Three gravitating masses, 1, 6 and 6

In the 3D continuum (ħ = 1), three particles with masses 1, 6 and 6 have
H = p₁²/2 + p₂²/12 + p₃²/12 − 6/r₁₂ − 6/r₁₃ − 36/r₂₃.
E is the bottom of the spectrum at zero total momentum, with no exchange symmetry imposed.

Final and intermediate bounds are rounded outwards (lower ones down, upper ones up), with their coefficients rounded in the safe direction. Gaps come from the printed bounds.

1. Pairs. If the momentum k is conjugate to a separation r, then ak² − g/r is a hydrogen atom, so at least −g²/(4a). A sum of such terms is at least the sum of their minima. If each particle splits its kinetic energy equally among its pairs, they get a = 7/24, 7/24, 1/12, and E ≥ −(2·36/(7/24) + 1296/(1/12))/4 = −27648/7 ≥ −3950.

2. Pairs at zero total momentum. Each of these momenta is conjugate to its pair's separation, and is squared using p₁ + p₂ + p₃ = 0:
k₁₂ = 0.99p₁ − p₂/100, k₁₂² = 0.99p₁² + p₂²/100 − 0.0099p₃²
k₁₃ = 0.99p₁ − p₃/100, k₁₃² = 0.99p₁² − 0.0099p₂² + p₃²/100
k₂₃ = p₂/2 − p₃/2, k₂₃² = −p₁²/4 + p₂²/2 + p₃²/2
The kinetic energy is at least 0.273k₁₂² + 0.273k₁₃² + 0.166k₂₃², term by term:
p₁²: 0.99·0.273 + 0.99·0.273 − (1/4)·0.166 ≤ 1/2
p₂²: 0.01·0.273 − 0.0099·0.273 + (1/2)·0.166 ≤ 1/12
p₃²: −0.0099·0.273 + 0.01·0.273 + (1/2)·0.166 ≤ 1/12
So E ≥ −(2·36/0.273 + 1296/0.166)/4 ≥ −2018.

3. Local energy. The positive ψ = exp(−36r₁₂/7 − 36r₁₃/7 − 108r₂₃) cancels every 1/r, and by Barta's inequality E is at least the least value of
Hψ/ψ = −108/7 − 108/7 − 1944 − (1296/49)·cos θ₁ − (648/7)·cos θ₂ − (648/7)·cos θ₃,
where θᵢ is the triangle's angle at i. With unit vectors eᵢ along the opposite sides, taken round the triangle, Σ wᵢ cos θᵢ = w₁w₂w₃(Σ 1/wᵢ² − |Σ eᵢ/wᵢ|²)/2. Here that vector's length is at least 49/1296 − 7/648 − 7/648 ≥ 0, so the cosine terms are largest on a line with particle 1 in the middle, where they give 648/7 + 648/7 − 1296/49 = 7776/49. So E ≥ −2134.

4. A trial state. Any state's mean energy bounds E from above. Put r₁₂ = x + y, r₁₃ = x + z, r₂₃ = y + z, with volume r₁₂r₁₃r₂₃ dx dy dz. For the weight exp(−αx − βy − γz), let Π = αβγ. In units of 1/Π³, the overlap (the integral of 1) is 2(α + β + γ)(αβ + αγ + βγ) − 4Π, and the integral of 1/r₁₂ is 2α²β² + (α + β + γ)Π. By parts, ψ = e^(−F) has ⟨p²⟩ = ⟨∇²F⟩/2. Take ψ = exp(−r₁₂/2 − r₁₃/2 − 17r₂₃/2).
ψ² has (α, β, γ) = (2, 18, 18), Π = 648 and overlap 2·38·396 − 4·648 = 27504. 1/r₁₂ gives 2·36² + 24624 = 27216, 1/r₁₃ gives 2·36² + 24624 = 27216 and 1/r₂₃ gives 2·324² + 24624 = 234576.
Then p₁² gives (1/2)·27216 + (1/2)·27216 = 27216, p₂² gives (1/2)·27216 + (17/2)·234576 = 2007504 and p₃² gives (1/2)·27216 + (17/2)·234576 = 2007504. The kinetic energy is (1/2)·27216 + (1/12)·2007504 + (1/12)·2007504 = 348192 and the net attraction is 6·27216 + 6·27216 + 36·234576 = 8771328.
Multiplying the exponents by λ gives ⟨H⟩ ≤ 12.660λ² − 318.91λ. At λ ≈ 12.60, E ≤ −318.91²/(4·12.660) ≤ −2008.

Result: −2018 ≤ E ≤ −2008. Relative to the trial state's total binding, 2008, the gaps are 96.7% (equal shares), 0.50% (tuned shares) and 6.3% (local energy). A large basis gives −2010 (uncertified), 8 above the lower bound and 2 below the upper.

In the trial state at λ = 12.60, ⟨p₁²⟩ ≈ 157.10, ⟨p₂²⟩ ≈ 11588 and ⟨p₃²⟩ ≈ 11588. The pair terms of step 2 then average:
12: 0.273·156.69 − 6·12.468 ≈ −32, against the minimum −33
13: 0.273·156.69 − 6·12.468 ≈ −32, against the minimum −33
23: 0.166·11549 − 36·107.46 ≈ −1951, against the minimum −1952

Second case. Three particles with masses 1, 6 and 6 have
H = p₁²/2 + p₂²/12 + p₃²/12 − 1/r₁₂ − 1/r₁₃ − 1/r₂₃.

1. Pairs. If each particle splits its kinetic energy equally among its pairs, they get a = 7/24, 7/24, 1/12, and E ≥ −(2/(7/24) + 1/(1/12))/4 = −33/7 ≥ −4.715.

2. Pairs at zero total momentum.
k₁₂ = 7p₁/8 − p₂/8, k₁₂² = 7p₁²/8 + p₂²/8 − 7p₃²/64
k₁₃ = 7p₁/8 − p₃/8, k₁₃² = 7p₁²/8 − 7p₂²/64 + p₃²/8
k₂₃ = p₂/2 − p₃/2, k₂₃² = −p₁²/4 + p₂²/2 + p₃²/2
The kinetic energy is at least 0.308k₁₂² + 0.308k₁₃² + 0.157k₂₃², term by term:
p₁²: (7/8)·0.308 + (7/8)·0.308 − (1/4)·0.157 ≤ 1/2
p₂²: (1/8)·0.308 − (7/64)·0.308 + (1/2)·0.157 ≤ 1/12
p₃²: −(7/64)·0.308 + (1/8)·0.308 + (1/2)·0.157 ≤ 1/12
So E ≥ −(2/0.308 + 1/0.157)/4 ≥ −3.216.

3. Local energy. The positive ψ = exp(−6r₁₂/7 − 6r₁₃/7 − 3r₂₃) cancels every 1/r, and by Barta's inequality E is at least the least value of
Hψ/ψ = −3/7 − 3/7 − 3/2 − (36/49)·cos θ₁ − (3/7)·cos θ₂ − (3/7)·cos θ₃,
where θᵢ is the triangle's angle at i. Dropping the square leaves ((36/49)·(3/7)/(3/7) + (36/49)·(3/7)/(3/7) + (3/7)·(3/7)/(36/49))/2 = 337/392. So E ≥ −3.217.

4. A trial state. Take ψ = exp(−r₁₂ − r₁₃ − 7r₂₃/2).
ψ² has (α, β, γ) = (4, 9, 9), Π = 324 and overlap 2·22·153 − 4·324 = 5436. 1/r₁₂ gives 2·36² + 7128 = 9720, 1/r₁₃ gives 2·36² + 7128 = 9720 and 1/r₂₃ gives 2·81² + 7128 = 20250.
Then p₁² gives 9720 + 9720 = 19440, p₂² gives 9720 + (7/2)·20250 = 80595 and p₃² gives 9720 + (7/2)·20250 = 80595. The kinetic energy is (1/2)·19440 + (1/12)·80595 + (1/12)·80595 = 46305/2 and the net attraction is 9720 + 9720 + 20250 = 39690.
Multiplying the exponents by λ gives ⟨H⟩ ≤ 4.2592λ² − 7.3013λ. At λ ≈ 0.8571, E ≤ −7.3013²/(4·4.2592) ≤ −3.129.

Result: −3.216 ≤ E ≤ −3.129. Relative to the trial state's total binding, 3.129, the gaps are 50.7% (equal shares), 2.8% (tuned shares) and 2.8% (local energy). A large basis gives −3.130 (uncertified).

Since ⟨k²⟩ ≥ ⟨1/r⟩², step 2 also shows that the true ground state has Σ a(⟨1/r⟩ − g/(2a))² ≤ 3.216 − 3.129 = 0.087. Hence
⟨1/r₁₂⟩ lies within √(0.087/0.308) of 1/(2·0.308), so between 1.09 and 2.16; the trial state has 1.53.
⟨1/r₁₃⟩ lies within √(0.087/0.308) of 1/(2·0.308), so between 1.09 and 2.16; the trial state has 1.53.
⟨1/r₂₃⟩ lies within √(0.087/0.157) of 1/(2·0.157), so between 2.44 and 3.93; the trial state has 3.19.

Third case. Three particles with masses 1, 6 and 6 have
H = p₁²/2 + p₂²/12 + p₃²/12 − 1/r₁₂ − 1/r₁₃ − 2/r₂₃.

1. Pairs. If each particle splits its kinetic energy equally among its pairs, they get a = 7/24, 7/24, 1/12, and E ≥ −(2/(7/24) + 4/(1/12))/4 = −96/7 ≥ −13.715.

2. Pairs at zero total momentum.
k₁₂ = 0.96p₁ − p₂/25, k₁₂² = 0.96p₁² + p₂²/25 − 0.0384p₃²
k₁₃ = 0.96p₁ − p₃/25, k₁₃² = 0.96p₁² − 0.0384p₂² + p₃²/25
k₂₃ = p₂/2 − p₃/2, k₂₃² = −p₁²/4 + p₂²/2 + p₃²/2
The kinetic energy is at least 0.281k₁₂² + 0.281k₁₃² + 0.165k₂₃², term by term:
p₁²: 0.96·0.281 + 0.96·0.281 − (1/4)·0.165 ≤ 1/2
p₂²: 0.04·0.281 − 0.0384·0.281 + (1/2)·0.165 ≤ 1/12
p₃²: −0.0384·0.281 + 0.04·0.281 + (1/2)·0.165 ≤ 1/12
So E ≥ −(2/0.281 + 4/0.165)/4 ≥ −7.840.

3. Local energy. The positive ψ = exp(−6r₁₂/7 − 6r₁₃/7 − 6r₂₃) cancels every 1/r, and by Barta's inequality E is at least the least value of
Hψ/ψ = −3/7 − 3/7 − 6 − (36/49)·cos θ₁ − (6/7)·cos θ₂ − (6/7)·cos θ₃,
where θᵢ is the triangle's angle at i. Dropping the square leaves ((6/7)·(6/7)/(36/49) + (6/7)·(36/49)/(6/7) + (6/7)·(36/49)/(6/7))/2 = 121/98. So E ≥ −8.092.

4. A trial state. Take ψ = exp(−r₁₂/2 − r₁₃/2 − 7r₂₃/2).
ψ² has (α, β, γ) = (2, 8, 8), Π = 128 and overlap 2·18·96 − 4·128 = 2944. 1/r₁₂ gives 2·16² + 2304 = 2816, 1/r₁₃ gives 2·16² + 2304 = 2816 and 1/r₂₃ gives 2·64² + 2304 = 10496.
Then p₁² gives (1/2)·2816 + (1/2)·2816 = 2816, p₂² gives (1/2)·2816 + (7/2)·10496 = 38144 and p₃² gives (1/2)·2816 + (7/2)·10496 = 38144. The kinetic energy is (1/2)·2816 + (1/12)·38144 + (1/12)·38144 = 23296/3 and the net attraction is 2816 + 2816 + 2·10496 = 26624.
Multiplying the exponents by λ gives ⟨H⟩ ≤ 2.6377λ² − 9.0434λ. At λ ≈ 1.714, E ≤ −9.0434²/(4·2.6377) ≤ −7.751.

Result: −7.840 ≤ E ≤ −7.751. Relative to the trial state's total binding, 7.751, the gaps are 76.9% (equal shares), 1.1% (tuned shares) and 4.4% (local energy). A large basis gives −7.754 (uncertified).

Since ⟨k²⟩ ≥ ⟨1/r⟩², step 2 also shows that the true ground state has Σ a(⟨1/r⟩ − g/(2a))² ≤ 7.840 − 7.751 = 0.089. Hence
⟨1/r₁₂⟩ lies within √(0.089/0.281) of 1/(2·0.281), so between 1.21 and 2.35; the trial state has 1.64.
⟨1/r₁₃⟩ lies within √(0.089/0.281) of 1/(2·0.281), so between 1.21 and 2.35; the trial state has 1.64.
⟨1/r₂₃⟩ lies within √(0.089/0.165) of 2/(2·0.165), so between 5.32 and 6.80; the trial state has 6.11.